Sharing the kinetic energy among the terms of the potential 2 ln r + r³ + r⁶ in two dimensions

In the continuum in two dimensions, H = −∇² + V(r) (ħ = 1, mass ½), with V(r) = 2 ln r + r³ + r⁶. Bound the lowest level E for |m| = 1, |m| = 2 and |m| = 4 by splitting H into three one-term problems. Errors, in brackets, are relative to the kinetic energy.

Bounds are rounded outwards (lower ones down, upper ones up), and the scaled levels ε are rounded down. Errors come from the printed numbers.

Give each term a share x of T = −∇². The lowest level of a sum is at least the sum of the lowest levels, which by scaling are 2[ε − ½ ln(2/x)] for 2 ln r, x^(3/5) ε for r³ and x^(3/4) ε for r⁶. Each ε is the level for coefficients of unit size. It depends on λ, where the centrifugal term is (λ² − ¼)/r². Validated node counts bound ε from below. The best shares make ⟨T⟩ equal in the pieces' own ground states. Next, λ²/r² can have its own shares y, so that a piece's kinetic part is proportional to x(−d²/dr² − 1/(4r²)) + yλ²/r², and its own λ is λ√(y/x). The best y make the pieces agree on ⟨1/r²⟩ too. Moments are uncertified, as is a piece's slack, which is its energy in the true state minus its lowest level. Errors are measured from the middle of the true level's interval.

For |m| = 1, λ = 1, and the true level has 6.6924 < E < 6.6925, ⟨T⟩ ≈ 5.38 and ⟨1/r²⟩ ≈ 2.53. With ε = 1.38618, 4.78991 and 6.29849, equal shares give 0.981 + 2.478 + 2.763, or E ≥ 6.22 (8.8%), and ⟨T⟩ ≈ 3.00, 4.46 and 6.22. Shares 0.187, 0.21 and 0.603 give 0.403 + 1.878 + 4.310, or E ≥ 6.59 (1.9%), with ⟨T⟩ ≈ 5.35, 5.37 and 5.36, and ⟨1/r²⟩ ≈ 3.10, 2.56 and 2.35. With both kinds of share:
term | x | y | own λ | ε | level | ⟨1/r²⟩ | share of slack
2 ln r | 0.11 | 0.269 | 1.5638 | 1.66947 | 0.4385 | 2.55 | 69%
r³ | 0.21 | 0.214 | 1.0095 | 4.81594 | 1.8880 | 2.54 | 10%
r⁶ | 0.68 | 0.517 | 0.87195 | 5.77601 | 4.3252 | 2.54 | 21%
This sums to E ≥ 6.651 (0.77%), so y removes 60% of the error. The radial function r exp(−½(r/b)²) has ⟨H⟩ ≈ 2/b² + 0.422784 + 2 ln b + 3.32335b³ + 24b⁶. At b = 0.602 that is 5.519 − 0.592 + 0.725 + 1.142, so E ≤ 6.80 (2.0%). The radial function r exp(−½(r/b)^2.4) has ⟨H⟩ ≈ 2.75087/b² + 0.151471 + 2 ln b + 2.05433b³ + 8.22607b⁶. At b = 0.714 that is 5.3960 − 0.5223 + 0.7478 + 1.0899, so E ≤ 6.712 (0.36%).

For |m| = 2, λ = 2, and the true level has 11.9828 < E < 11.9829, ⟨T⟩ ≈ 8.90 and ⟨1/r²⟩ ≈ 1.39. With ε = 1.84437, 7.64711 and 10.8219, equal shares give 1.897 + 3.956 + 4.747, or E ≥ 10.60 (16%), and ⟨T⟩ ≈ 3.00, 7.12 and 10.7. Shares 0.113, 0.192 and 0.695 give 0.8152 + 2.8410 + 8.2374, or E ≥ 11.893 (1.0%), with ⟨T⟩ ≈ 8.85, 8.88 and 8.89, and ⟨1/r²⟩ ≈ 1.63, 1.43 and 1.34. With both kinds of share:
term | x | y | own λ | ε | level | ⟨1/r²⟩
2 ln r | 0.052 | 0.148 | 3.3741 | 2.25381 | 0.8580 | 1.39
r³ | 0.17 | 0.203 | 2.1855 | 8.19922 | 2.8317 | 1.39
r⁶ | 0.778 | 0.649 | 1.8267 | 9.9846 | 8.2711 | 1.39
This sums to E ≥ 11.960 (0.26%), so y removes 75% of the error. The radial function r² exp(−½(r/b)^2.5) has ⟨H⟩ ≈ 4.67557/b² + 0.522321 + 2 ln b + 2.99236b³ + 14.3602b⁶. At b = 0.724 that is 8.91985 − 0.12361 + 1.13561 + 2.06820, so E ≤ 12.001 (0.20%).

For |m| = 4, λ = 4, and the true level has 24.1629 < E < 24.1630, ⟨T⟩ ≈ 17.5 and ⟨1/r²⟩ ≈ 0.827. With ε = 2.39627, 13.8888 and 21.9019, equal shares give 3.00 + 7.18 + 9.61, or E ≥ 19.7 (26%), and ⟨T⟩ ≈ 3.00, 12.9 and 21.6. Shares 0.0573, 0.158 and 0.7847 give 1.2399 + 4.5905 + 18.2604, or E ≥ 24.090 (0.42%), with ⟨T⟩ ≈ 17.5, 17.4 and 17.5, and ⟨1/r²⟩ ≈ 0.926, 0.853 and 0.816. With both kinds of share:
term | x | y | own λ | ε | level | ⟨1/r²⟩
2 ln r | 0.021 | 0.0688 | 7.2401 | 2.91961 | 1.2828 | 0.827
r³ | 0.13 | 0.168 | 4.5472 | 15.6928 | 4.6139 | 0.828
r⁶ | 0.849 | 0.7632 | 3.7925 | 20.6398 | 18.2552 | 0.827
This sums to E ≥ 24.151 (0.068%), so y removes 84% of the error. The radial function r⁴ exp(−½(r/b)^2.6) has ⟨H⟩ ≈ 9.18314/b² + 0.931906 + 2 ln b + 4.83623b³ + 31.506b⁶. At b = 0.725 that is 17.4709 + 0.2887 + 1.8430 + 4.5753, so E ≤ 24.178 (0.086%).